Closing an energy window from both sides: 6 electrons in 6 orbitals of the molecule CC=NOC with its C2–N bond stretched to 2.65 Å

The molecule C₃H₇NO (SMILES CC=NOC, with its heavy atoms numbered from the left), with its C2–N bond stretched from 1.26 to 2.65 Å. Its heavy atoms lie in the xy plane. Bond lengths in Å: C1–C2 1.49. We keep 6 electrons in 6 localized RHF/6-31G orbitals, and freeze the other 34. Filled in the mean field: 1 = sp(C2), 2 = σ(C1–C2), 3 = pz(N). Empty: 4 = pz(C2), 5 = σ*(C1–C2), 6 = p(N).

H = Σ h_pq E_pq + ½ Σ (pq|rs)(E_pq E_rs − δ_qr E_ps), where E_pq = a_p†a_q + b_p†b_q, and a and b annihilate up and down electrons. Our bounds are for this finite model, defined by these rounded integrals, with h_pq = h_qp, (pq|rs) = (qp|rs) = (rs|pq) and all others zero. Repulsion integrals under 3 were replaced by their mean field. All energies are in millihartree.
h11 = −2358, h22 = −2647, h33 = −1935, h44 = −2176, h55 = −1667, h66 = −1948, h12 = −144, h15 = 47, h16 = 54, h25 = 233, h26 = 8, h34 = −13, h56 = −14
(11|11) = 625, (11|22) = 422, (11|33) = 248, (11|44) = 524, (11|55) = 434, (11|66) = 282, (22|22) = 701, (22|33) = 169, (22|44) = 493, (22|55) = 633, (22|66) = 188, (33|33) = 693, (33|44) = 193, (33|55) = 170, (33|66) = 617, (44|44) = 604, (44|55) = 490, (44|66) = 218, (55|55) = 621, (55|66) = 190, (66|66) = 683
(12|12) = 21, (14|14) = 64, (15|15) = 30, (16|16) = 34, (24|24) = 34, (25|25) = 151, (36|36) = 34, (45|45) = 32, (46|46) = 3
(11|12) = 25, (11|15) = 8, (11|16) = −78, (11|25) = −105, (11|34) = 10, (11|56) = −4, (22|12) = 9, (22|15) = −40, (22|16) = −58, (22|25) = −8, (22|26) = 14, (22|34) = 10, (22|56) = 3, (33|12) = 3, (33|15) = 5, (33|16) = 70, (33|25) = −17, (33|26) = −14, (33|34) = −25, (44|12) = 19, (44|15) = −4, (44|16) = −74, (44|25) = −115, (44|26) = 6, (44|34) = 13, (44|56) = −5, (55|12) = 5, (55|15) = −29, (55|16) = −60, (55|25) = −3, (55|26) = 12, (55|34) = 10, (66|12) = 4, (66|15) = 6, (66|16) = 75, (66|25) = −24, (66|26) = −15, (66|34) = −20, (66|56) = −3
(12|15) = −18, (12|16) = −5, (12|25) = −16, (12|26) = −5, (12|56) = 5, (13|14) = 4, (13|36) = 6, (14|24) = 26, (14|45) = −21, (14|46) = −13, (15|25) = −10, (15|26) = 3, (15|56) = −7, (16|25) = 21, (16|26) = −3, (16|34) = −6, (24|45) = −31, (24|46) = −4, (25|34) = −3, (25|56) = 6, (45|46) = 3

We want a narrow window on the energy E of the lowest singlet. Is the lower bound or the trial state more at fault? The variational 2-RDM (two-electron reduced density matrix) lower bound, or bootstrap, is a semidefinite program. Its unknowns are the one- and two-body moments (expectation values), and it minimizes ⟨H⟩ under conditions that the true state meets. The moments that it finds, the minimizer, need not be those of any state. They can be taken real, and averaged over spin rotations and the changes of orbitals' signs that leave H unchanged. We start with the sum rules ⟨N⟩ = 6, ⟨E_pq N⟩ = 6⟨E_pq⟩ and ⟨S²⟩ = 0, and with ⟨O†O⟩ ≥ 0 for every O that removes two electrons (the P condition), adds two (Q) or moves one (G). At each step we try further conditions, going on to larger ones, up to a limit, if none gains much. We shortlist them by their results, and from that list keep the cheapest that gains at least two thirds as much as the best. We then try some larger trial states, and take the smallest that would gain more than that condition did. As if full CI were out of reach, we allow at most 148 coefficients.

For orbital 1, say, α1 = a1†a1, β1 = b1†b1, α1′ = 1 − α1, n1 = E11, m1 = 2 − n1, q1 = n1 − 1, S1 is its spin, and s1 and d1 project on single and double occupation. A configuration lists the number of electrons in each orbital. The upper bound comes from a cheap configuration-interaction (CI) trial state, here CI in the configurations 121101, 221100, 222000 and 211101, at −8612.244. Its main configurations, with their weights rounded down, are 121101 79.3%, 221100 15.0%, 211101 3.0%, 222000 2.6%. We start from the minimizer's likeliest configuration, and add others, now and later, in order of their gains in perturbation theory. Numbers are computed in floating point unless they are called proved. Proved bounds are rounded outwards. Unproved energies and gains can be off by 1 in their last digit, as we round them so that they add up. Working uses the printed numbers, an expectation value given without working uses the unrounded moments, and a 0 may be a small number rounded.

Step 1. P, Q and G give −8645.345, which leaves a gap of 33.101. We show a few of the moments, rounded, in units of 10⁻⁴. We mostly pick ones that differ a lot from the trial state's, or that a test below depends on.
moment | meaning | trial state | minimizer
d5 | σ*(C1–C2) doubly occupied | 0 | 102
q3 | excess electrons in pz(N) | 261 | 995
S1·S3 | spin correlation of sp(C2) and pz(N) | −3709 | −2384
S1·S5 | spin correlation of sp(C2) and σ*(C1–C2) | 0 | 31
S4·S6 | spin correlation of pz(C2) and p(N) | −3835 | −2335
E31² | a pair from sp(C2) to pz(N) | 0 | 216
E52² | a pair from σ(C1–C2) to σ*(C1–C2) | 0 | −1782
Against the trial state, the minimizer changes the terms of H that move no electrons by +31.34. Among the others, it saves most on moving a pair from σ(C1–C2) to σ*(C1–C2) (−26.91), then an electron from pz(N) to pz(C2) (−10.53), then an electron from σ(C1–C2) to σ*(C1–C2) (−8.47).

Erdahl's T1 condition is ⟨O†O + OO†⟩ ≥ 0 for any sum O of products of three annihilators. The three-body terms cancel. T2 is like T1, but for products of a creator followed by two annihilators. The negative eigenvalues of the whole T1 matrix, over spin orbitals, add up to −7423 in those units, with most weight on products of the orbitals 136 (12%), 146 (10%), 346 (9%) and 134 (8%). Those of T2 add up to −34737, led by 3†14 (5%), 6†34 (5%), 4†36 (5%) and 3†16 (4%).

To find the numbered tests, we scan thousands of simple inequalities at the minimizer, and pick a few that it breaks, favouring short ones with a large estimated gain.

(1) The spin of sp(C2) can couple to σ*(C1–C2) only while that holds one electron, and S1·S5 is −¾ in a singlet and ¼ in a triplet. So S1·S5 ≤ ¼ s5.
⟨¼ s5 − S1·S5⟩ = ¼(10) − 31 = −28.5, which is impossible. The trial state gives 0.

(2) An orbital that is empty or doubly occupied acts as a spin ½ (Anderson's pseudospin), which adding a pair flips. W = ¼[(n1 − 1)(n3 − 1) + (E13² + E31²)] is a product of the pseudospins of sp(C2) and pz(N). It is ¼ or −¾ if neither is singly occupied, and otherwise 0. So W ≤ ¼(1 − s3).
⟨¼(1 − s3) − W⟩ = ⟨¼ − ¼ q3 − ¼ s3 + ¼ m1q3 − ½ E31²⟩ = 2500 − ¼(995) − ¼(8832) + ¼(−97) − ½(216) = −89, which is impossible. The trial state gives 0.

Braces limit O to some orbitals. Three sets in braces give the orbitals for each of O's three factors. Doublet or quartet limits O to that spin. We can ask that a few orbitals have a positive reduced density matrix, with only the electron numbers and spins that the other orbitals can complete. Its higher moments are new unknowns, shared with any other condition on those orbitals.
A condition's cost is its number of Lagrange multipliers: one for an equation or inequality, and r(r + 1)/2 for each spin block with r rows, which makes 2034 for P, Q and G. Its least eigenvalue is that of its matrix at the current minimizer, in the moments' units, with a row for each distinct product of operators. Its gain is the rise in the bound when we add it and solve again. A density matrix has a row for each allowed state. Higher moments are chosen to make the least eigenvalue as large as possible, even where kept conditions share them.
To search for good orbitals for a type of condition, we estimate the gains of many choices, solve with up to three of the most promising, and list the best. Other candidates may just take the orbitals of a numbered test. In all we solve with 13 conditions, and list 7.
condition | cost | least eigenvalue | gain
(2) alone | 1 | – | 0.309
density matrix of {1,3} | 15 | −45 | 0.309
(1) for every choice of orbitals | 30 | – | 0.254
density matrix of {1,3,6} | 105 | −47 | 2.797
quartet T2 on {1,3,4}†{1,4,6}{3,4,6} | 171 | −381 | 1.620
T1 on {1,2,4,5} | 220 | −66 | 2.513
quartet T2 on {1,3,4,6} | 300 | −449 | 2.013
We keep the density matrix of {1,3,6}, and the gap falls to 30.304.

We can also lower the upper bound. The trial state has 6 coefficients, one for each spin-adapted configuration, and we try some with more.
trial state | coefficients | fall in energy
the same CI with 101121 and 122001 added | 9 | 12.618
CI with no singly occupied orbital (DOCI) | 20 | −31.523
CISD (up to two electrons moved from 121101) | 119 | 20.739
multireference CISD (up to two electrons moved from 121101, 221100 or 211101) | 138 | 22.847
We move to the same CI with 101121 and 122001 added, at −8624.862, and the gap falls to 17.686.

Step 2.
moment | meaning | trial state | minimizer
d5 | σ*(C1–C2) doubly occupied | 44 | 102
s3 | pz(N) singly occupied | 9727 | 9245
s4 | pz(C2) singly occupied | 9727 | 9239
m2n5 | holes in σ(C1–C2) times electrons in σ*(C1–C2) | 176 | 408
E52 | an electron from σ(C1–C2) to σ*(C1–C2) | 0 | 128

The negative eigenvalues of T1 add up to −4428, led by 334 (7%), 344 (7%), 245 (6%) and 166 (6%). Those of T2 add up to −21391, led by 3†16 (4%), 4†16 (4%), 6†34 (4%) and 1†34 (3%).

(3) The spin of σ*(C1–C2) can't pair fully with σ(C1–C2) and pz(C2) at once. They have spin j ≤ 1, and its product with a spin ½ is at least −(j + 1)/2. So S5·(S2 + S4) ≥ −s5.
⟨s5 + S2·S5 + S4·S5⟩ = 7 + (−1) + (−27) = −21, which is impossible. The trial state gives 0.

(4) This tests the amplitude for moving a pair from sp(C2) to σ(C1–C2) with the T1 operators u = a2b2a5 and v = a1b1a5, writing (u,v) for ⟨u†v + vu†⟩.
(u,u) = ⟨α2β2α5 + α2′β2′α5′⟩ = ⟨α5 + α2′β2′ − α2′α5 − β2′α5⟩ = 106 + 99 − 102 − 102 = 1
(v,v) = ⟨α1β1α5 + α1′β1′α5′⟩ = ⟨α5 + α1′β1′ − α1′α5 − β1′α5⟩ = 106 + 50 − 62 − 68 = 26
(u,v) = ⟨a2†b2†b1a1⟩ = 26
For O = 2u − v, (O,O) = 4(1) + 26 − 4(26) = −74, which is impossible. The trial state gives 0.

T2′ extends T2 by letting each of its two squares add its own single annihilators, on any of the same orbitals, to O.
We solve with 13 conditions, and list 7.
condition | cost | least eigenvalue | gain
T1 on {1,2,5} | 37 | −21 | 0.308
quartet T2 on {2,4,5} | 45 | −21 | 0.535
(3) for every choice of orbitals | 60 | – | 0.141
density matrix of {2,4,5} | 105 | −3.2 | 1.212
T1 on {1,2,4,5} | 220 | −52 | 1.690
T2′ on {1,3,4,6}†{3,4}{3,6} | 744 | −146 | 0.606
T1 on {1,2,4,5,6} | 875 | −135 | 3.449
We keep T1 on {1,2,4,5,6}, and the gap falls to 14.237.

trial state | coefficients | fall in energy
the same CI with 021102 and 111111 added | 15 | 5.003
the same CI with 021102, 111111, 201120, 201111, 011112, 211110, 121110 and 212001 added | 25 | 9.186
multireference CISD (up to two electrons moved from 121101 or 221100) | 128 | 10.223
multireference CISD (up to two electrons moved from 121101, 221100 or 211101) | 138 | 10.229
We move to the same CI with 021102 and 111111 added, at −8629.865, and the gap falls to 9.234.

Step 3.
moment | meaning | trial state | minimizer
q4 | excess electrons in pz(C2) | −244 | −567
s3 | pz(N) singly occupied | 9756 | 9382
s4 | pz(C2) singly occupied | 9756 | 9416
E43 | an electron from pz(N) to pz(C2) | 1680 | 2320
E52² | a pair from σ(C1–C2) to σ*(C1–C2) | −1199 | −1596
Against the trial state, the minimizer changes the terms of H that move no electrons by +11.95. Among the others, it saves most on moving a pair from σ(C1–C2) to σ*(C1–C2) (−6.00), then an electron from pz(N) to pz(C2) (−3.09), then two electrons from sp(C2) and pz(N) to pz(C2) and p(N) (−2.69).

The negative eigenvalues of T1 add up to −2553, led by 235 (8%), 245 (8%), 136 (7%) and 133 (7%). Those of T2 add up to −12226, led by 4†13 (5%), 3†46 (5%), 6†13 (4%) and 6†14 (3%).

Three-positivity is ⟨O†O⟩ ≥ 0 for every O with terms of degree one and three, with the three-body moments as new unknowns.
We solve with 17 conditions, and list 9.
condition | cost | least eigenvalue | gain
T1 on {1,3,4,6} | 220 | −192 | 0.673
T1 on {1,2,4,5} | 220 | 0.24 | 0.000
quartet T2 on {1,2,3,4}†{1,3,4,6}{2,3,4,6} | 820 | −157 | 0.903
density matrix of {1,3,4,6} | 860 | −7.0 | 1.334
three-positivity on {3,4,6} | 1094 | −88 | 0.242
T2′ on {1,3,4}†{3,4}{1,3,4,6} | 1110 | −184 | 0.671
quartet T2 on {1,2,3,4}†{1,3,4,5,6}{2,3,4,5,6} | 1830 | −157 | 1.064
all of T1 | 2695 | −216 | 1.790
T2 on {1,3,4,6}†{1,3,4}{1,2,3,4,6} | 4236 | −262 | 1.126
The last addition has cut the gain of T1 on {1,2,4,5} from 1.690 to 0.000. We keep the density matrix of {1,3,4,6}, and the gap falls to 7.900.

trial state | coefficients | fall in energy
the same CI with 201120, 211110, 201111 and 121110 added | 22 | 3.565
the same CI with 201120, 211110, 201111, 121110, 011112, 212001, 022002 and 202020 added | 27 | 4.707
CI with a fixed number of electrons in each group of orbitals (2 in {1,6}, 2 in {2,5}, 2 in {3,4}) | 37 | −8.268
multireference CISD (up to two electrons moved from 121101 or 221100) | 128 | 5.220
We move to the same CI with 201120, 211110, 201111 and 121110 added, at −8633.430, and the gap falls to 4.335.

Step 4.
moment | meaning | trial state | minimizer
q4 | excess electrons in pz(C2) | −231 | −566
s3 | pz(N) singly occupied | 9769 | 9402
s4 | pz(C2) singly occupied | 9769 | 9402
E43 | an electron from pz(N) to pz(C2) | 1660 | 2291
E61E43 | electrons from sp(C2) to p(N) and from pz(N) to pz(C2) | 1814 | 3378

The negative eigenvalues of T1 add up to −1416, led by 245 (13%), 235 (13%), 136 (9%) and 146 (8%). Those of T2 add up to −5724, led by 4†25 (4%), 3†25 (3%), 2†24 (3%) and 3†16 (3%).

We solve with 5 conditions, and list 4.
condition | cost | least eigenvalue | gain
density matrix of {1,2,4,5} | 860 | −0.55 | 0.814
all of T1 | 2695 | −87 | 0.989
quartet T2 | 4095 | −81 | 0.677
T2′ on {1,2,3,4,6}†{1,2,3,4}{1,3,4,6} | 9150 | −117 | 0.596
We keep the density matrix of {1,2,4,5}, and the gap falls to 3.521.

trial state | coefficients | fall in energy
the same CI with 011112, 212001, 022002, 202020, 102021, 020202, 011121 and 001122 added | 32 | 1.538
CI with at most two singly occupied orbitals | 110 | −51.602
multireference CISD (up to two electrons moved from 121101 or 221100) | 128 | 1.655
multireference CISD (up to two electrons moved from 121101, 221100 or 211101) | 138 | 1.661
We move to the same CI with 011112, 212001, 022002, 202020, 102021, 020202, 011121 and 001122 added, at −8634.968, and the gap falls to 1.983.

Step 5.
moment | meaning | trial state | minimizer
m1 | holes in sp(C2) | 8050 | 7883
q4 | excess electrons in pz(C2) | −325 | −526
s4 | pz(C2) singly occupied | 9672 | 9453
E43 | an electron from pz(N) to pz(C2) | 1983 | 2166
E61E43 | electrons from sp(C2) to p(N) and from pz(N) to pz(C2) | 2346 | 3151
Against the trial state, the minimizer changes the terms of H that move no electrons by +1.88. Among the others, it saves most on moving an electron from pz(N) to pz(C2) (−1.03), then two electrons from sp(C2) and pz(N) to pz(C2) and p(N) (−0.97), then two electrons from sp(C2) and σ(C1–C2) to σ*(C1–C2) and p(N) (−0.71).

The negative eigenvalues of T1 add up to −1052, led by 235 (14%), 245 (12%), 136 (9%) and 146 (9%). Those of T2 add up to −4497, led by 6†25 (4%), 3†25 (4%), 3†14 (3%) and 4†36 (3%).

(5) This tests the amplitude for moving two electrons from pz(N) and pz(C2) to sp(C2) and p(N) with the T1 operators u = a1a6b6, v = a2a4b4 and w = a3a4b6.
(u,u) = ⟨α1α6β6 + α1′α6′β6′⟩ = ⟨α1′ − α1′α6 − α1′β6 + α6β6⟩ = 3941 − 3407 − 590 + 75 = 19
(v,v) = ⟨α2α4β4 + α2′α4′β4′⟩ = ⟨α2′ − α2′α4 − α2′β4 + α4β4⟩ = 226 − 92 − 128 + 10 = 16
(w,w) = ⟨α3α4β6 + α3′α4′β6′⟩ = ⟨1 − α3 − α4 − β6 + α3α4 + α3β6 + α4β6⟩ = 10000 − 5244 − 4737 − 4098 + 543 + 1424 + 3187 = 1075
(u,v) = 0
(u,w) = ⟨a1†a6†a4a3⟩ = 125
(v,w) = ⟨a3†b6†b4a2⟩ = −93
For O = 6u − 5v − w, (O,O) = 36(19) + 25(16) + 1075 − 60(0) − 12(125) + 10(−93) = −271, which is impossible. The trial state gives 1329.

We solve with 10 conditions, and list 6.
condition | cost | least eigenvalue | gain
(5) with any coefficients | 6 | −4.5 | 0.008
density matrix of {1,2,3,6} | 860 | −1.2 | 0.441
quartet T2 on {1,2,3,4,6} | 1275 | −48 | 0.137
all of T1 | 2695 | −60 | 0.543
three-positivity on {1,2,3,6} | 5732 | −17 | 0.248
T2′ on {1,2,3,4,5,6}†{3,4,6}{1,2,3,4,6} | 11076 | −118 | 0.451
We keep the density matrix of {1,2,3,6}, and the gap falls to 1.542.

trial state | coefficients | fall in energy
the same CI with 220002 and 112011 added | 35 | 0.198
the same CI with 220002, 112011, 022200 and 220200 added | 37 | 0.374
multireference CISD (up to two electrons moved from 121101 or 221100) | 128 | 0.117
multireference CISD (up to two electrons moved from 121101, 221100 or 211101) | 138 | 0.123
The condition gained more, so the trial state stays.

We stop here, at our limit of five steps.

These five additions cost 3560. Leaving out each addition in turn would lose 0.000, 0.347, 1.415, 0.588 and 0.441. So the density matrix of {1,3,6} could now be dropped. For comparison, with the last trial state, P, Q and G would leave 2.966 with all of T1 at a cost of 2695, or 1.673 with all of T2′ at a cost of 30201.

For the conditions that we kept, the Lagrange multipliers write H as a constant plus terms with nonnegative expectation values (a sum-of-squares certificate, too long to print). Rounding them and the trial state, checking in exact arithmetic and rounding the result outwards proves −8636.511 ≤ E ≤ −8634.967.
Evaluating the certificate in the trial state shows where the remaining gap is, rounded so as to add up: 0.034 in P, 0.098 in Q, 0.351 in G, 0.235 in T1 on {1,2,4,5,6}, 0.447 in the density matrix of {1,3,4,6}, 0.182 in the density matrix of {1,2,4,5} and 0.195 in the density matrix of {1,2,3,6}. The other condition has under 0.001. Full CI, which is affordable here, gives −8635.676, so 0.708 of the gap is the trial state's own error.